Cutting a C₂₁H₁₅ radical with four hexagons into fragments: lower bounds in the extended Hubbard model

The molecule is C₂₁H₁₅, with the SMILES [CH2]c1c2ccccc2cc2c(C=C)c3ccccc3cc12. Its 21 carbons, numbered in that order, have one π orbital each, and the 24 bonds are 1–2–…–13, 14–15–…–21, 2–21, 3–8, 10–21, 11–14 and 14–19. The Hamiltonian is H = −t Σ hᵢⱼ + U Σ nᵢ↑nᵢ↓ + V Σ (nᵢ − 1)(nⱼ − 1), where hᵢⱼ = Σσ (c†ᵢσ cⱼσ + h.c.) hops along a bond. Here t = 1, U = 4 and V = 1 on the bonds, so energies are in units of t.

We bound E₀, the lowest energy of this finite lattice model with 21 π electrons, using interacting pieces of at most six atoms.

Bounds are rounded outwards (lower ones down, upper ones up). Gaps and percentages come from the printed numbers.

From above, the best determinant found gives −13.578 and a matrix-product state of bond dimension 300 gives E₀ ≤ −15.682, with a hopping energy of −24.7. For a lower bound, put xᵢ = nᵢ − 1 and qᵢ = xᵢ²/2. Since Σxᵢ = 0, the on-site terms equal 4Σqᵢ. If H is cut into pieces, E₀ is at least the sum of their lowest eigenvalues, each taken over all electron numbers N and spins S (Anderson's bound).

Start with the hexagons with linking pieces. A linking piece is a bond that those rings miss, with its neighbours if that makes at most six. Each term is shared equally among those of the six pieces that contain it. Like pieces share a row.

piece | how many | N, S | energy ≥
−h₁₂ − (1/2)(h₂₃ + h₂,₂₁) + 4q₁ + 2q₂ + (4/3)(q₃ + q₂₁) + x₁x₂ + (1/2)(x₂x₃ + x₂x₂₁) | 1 | 4, 1 | −1.55434
−(1/2)(h₂₃ + h₂,₂₁ + h₃₈ + h₁₀,₂₁) − (h₈₉ + h₉,₁₀) + 2(q₂ + q₈) + (4/3)(q₃ + q₁₀ + q₂₁) + 4q₉ + (1/2)(x₂x₃ + x₂x₂₁ + x₃x₈ + x₁₀x₂₁) + x₈x₉ + x₉x₁₀ | 2 | 6, 0 | −3.59200
−(h₃₄ + h₄₅ + h₅₆ + h₆₇ + h₇₈) − (1/2)h₃₈ + (4/3)q₃ + 4(q₄ + q₅ + q₆ + q₇) + 2q₈ + x₃x₄ + x₄x₅ + x₅x₆ + x₆x₇ + x₇x₈ + (1/2)x₃x₈ | 2 | 6, 0 | −4.53001
−(1/2)(h₁₀,₁₁ + h₁₁,₁₄) − (h₁₁,₁₂ + h₁₂,₁₃) + (4/3)(q₁₀ + q₁₄) + 2q₁₁ + 4(q₁₂ + q₁₃) + (1/2)(x₁₀x₁₁ + x₁₁x₁₄) + x₁₁x₁₂ + x₁₂x₁₃ | 1 | 5, 1/2 | −2.28153

So E₀ ≥ −1.55434 − 2×3.59200 − 2×4.53001 − 2.28153 = −20.07989. The pieces' ground states disagree: ⟨h₂₃⟩ is 0.71 in {1, 2, 3, 21} but 1.28 in {2, 3, 8, 9, 10, 21} (the trial state has 0.74), and ⟨q₂₁⟩ is 0.044 in {1, 2, 3, 21} but 0.204 in {10, 11, 14, 19, 20, 21} (the trial state has 0.158). Moving a little of a term to the piece where it contributes the higher energy raises the sum.

The next table tunes the shares, then adds a free-electron piece that spans the whole graph (its minimum is −Σ|one-electron levels|), and then lets overlapping pieces trade terms Sᵢ·Sⱼ, xᵢxⱼ and longer hops that cancel in the sum. A piece that lies inside a larger one is dropped.

pieces | how many | atoms in each | equal | tuned | free piece | trades | gap/hopping energy | seconds
bonds | 24 | 2 | −40.07 | −39.84 | −26.02 | −26.02 | 42% | 5.4
stars (an atom and its neighbours) | 19 | 3–4 | −22.22 | −18.88 | −18.88 | −18.81 | 13% | 7.3
connected triples | 35 | 3 | −25.29 | −22.43 | −21.02 | −20.93 | 21% | 16
hexagons with linking pieces | 6 | 4–6 | −20.08 | −19.36 | −18.99 | −18.79 | 13% | 16
connected sets of four | 60 | 4 | −25.34 | −18.63 | −18.63 | −18.01 | 9.4% | 120
bonds with all their neighbours | 22 | 4–6 | −22.08 | −18.15 | −18.15 | −17.31 | 6.6% | 81

For the bonds with all their neighbours, the three steps remove 61%, 0% and 13% of the equal shares' gap. The connected sets of four end above the hexagons with linking pieces, although the latter have up to six atoms.

Here is a whole certificate on the hexagons with linking pieces, with the shares from the column “free piece” rounded. A piece's slack is its mean in the trial state less its bound.

piece | copies | N, S | energy ≥ | slack
−0.9h₁₂ − 0.7h₂₃ − 0.6h₂,₂₁ + 4q₁ + 4.2q₂ + 0.4q₃ + 0.2q₂₁ + x₁x₂ + x₂x₃ + 0.9x₂x₂₁ | 1 | 4, 1 | −1.602 | 0.279
−0.1h₂,₂₁ − 0.2h₃₈ − 0.6h₈₉ − 0.7h₉,₁₀ − 0.3h₁₀,₂₁ − 0.2q₂ + 0.5q₃ + 1.7q₈ + 4q₉ + 2.4q₁₀ + 0.9q₂₁ + 0.1x₂x₂₁ + 0.3x₃x₈ + x₈x₉ + x₉x₁₀ + 0.4x₁₀x₂₁ | 1 | 5, 1/2 or 7, 1/2 | −1.322 | 0.586
−0.8h₃₄ − 0.4h₃₈ − (h₄₅ + h₅₆ + h₆₇) − 0.7h₇₈ + 3.1q₃ + 4(q₄ + q₅ + q₆ + q₇) + 2.3q₈ + x₃x₄ + x₄x₅ + x₅x₆ + x₆x₇ + x₇x₈ + 0.7x₃x₈ | 1 | 6, 0 | −3.440 | 0.411
−0.4h₁₀,₁₁ − 0.9h₁₁,₁₂ − 0.5h₁₁,₁₄ − h₁₂,₁₃ + 0.3q₁₀ + 4.3q₁₁ + 4(q₁₂ + q₁₃) + 0.7q₁₄ + x₁₀x₁₁ + x₁₁x₁₂ + x₁₂x₁₃ + 1.1x₁₁x₁₄ | 1 | 5, 1/2 | −2.007 | 0.280
−0.2(h₁₀,₁₁ + h₁₄,₁₉) − 0.4h₁₀,₂₁ − 0.1h₁₁,₁₄ − 0.6h₁₉,₂₀ − 0.8h₂₀,₂₁ + 1.3q₁₀ − 0.3q₁₁ + 0.6q₁₄ + 1.8q₁₉ + 4q₂₀ + 2.9q₂₁ + 0.6x₁₀x₂₁ − 0.1x₁₁x₁₄ + 0.4x₁₄x₁₉ + x₁₉x₂₀ + x₂₀x₂₁ | 1 | 6, 0 | −1.619 | 0.510
−0.7(h₁₄,₁₅ + h₁₈,₁₉) − 0.4h₁₄,₁₉ − (h₁₅,₁₆ + h₁₆,₁₇ + h₁₇,₁₈) + 2.7q₁₄ + 4(q₁₅ + q₁₆ + q₁₇ + q₁₈) + 2.2q₁₉ + x₁₄x₁₅ + x₁₅x₁₆ + x₁₆x₁₇ + x₁₇x₁₈ + x₁₈x₁₉ + 0.6x₁₄x₁₉ | 1 | 6, 0 | −3.370 | 0.426
−0.1(h₁₂ + h₁₁,₁₂) − 0.3(h₂₃ + h₂,₂₁ + h₇₈ + h₉,₁₀ + h₁₀,₂₁ + h₁₄,₁₅ + h₁₈,₁₉) − 0.2(h₃₄ + h₂₀,₂₁) − 0.4(h₃₈ + h₈₉ + h₁₀,₁₁ + h₁₁,₁₄ + h₁₄,₁₉ + h₁₉,₂₀) | 1 | free | −5.769 | 0.955

So E₀ ≥ −1.602 − 1.322 − 3.440 − 2.007 − 1.619 − 3.370 − 5.769 = −19.129. The slacks add up to 3.447, which is this certificate's gap, and 28% of that lies in the free piece. The best entry in the table of all the cuts gives −17.31 ≤ E₀ ≤ −15.682.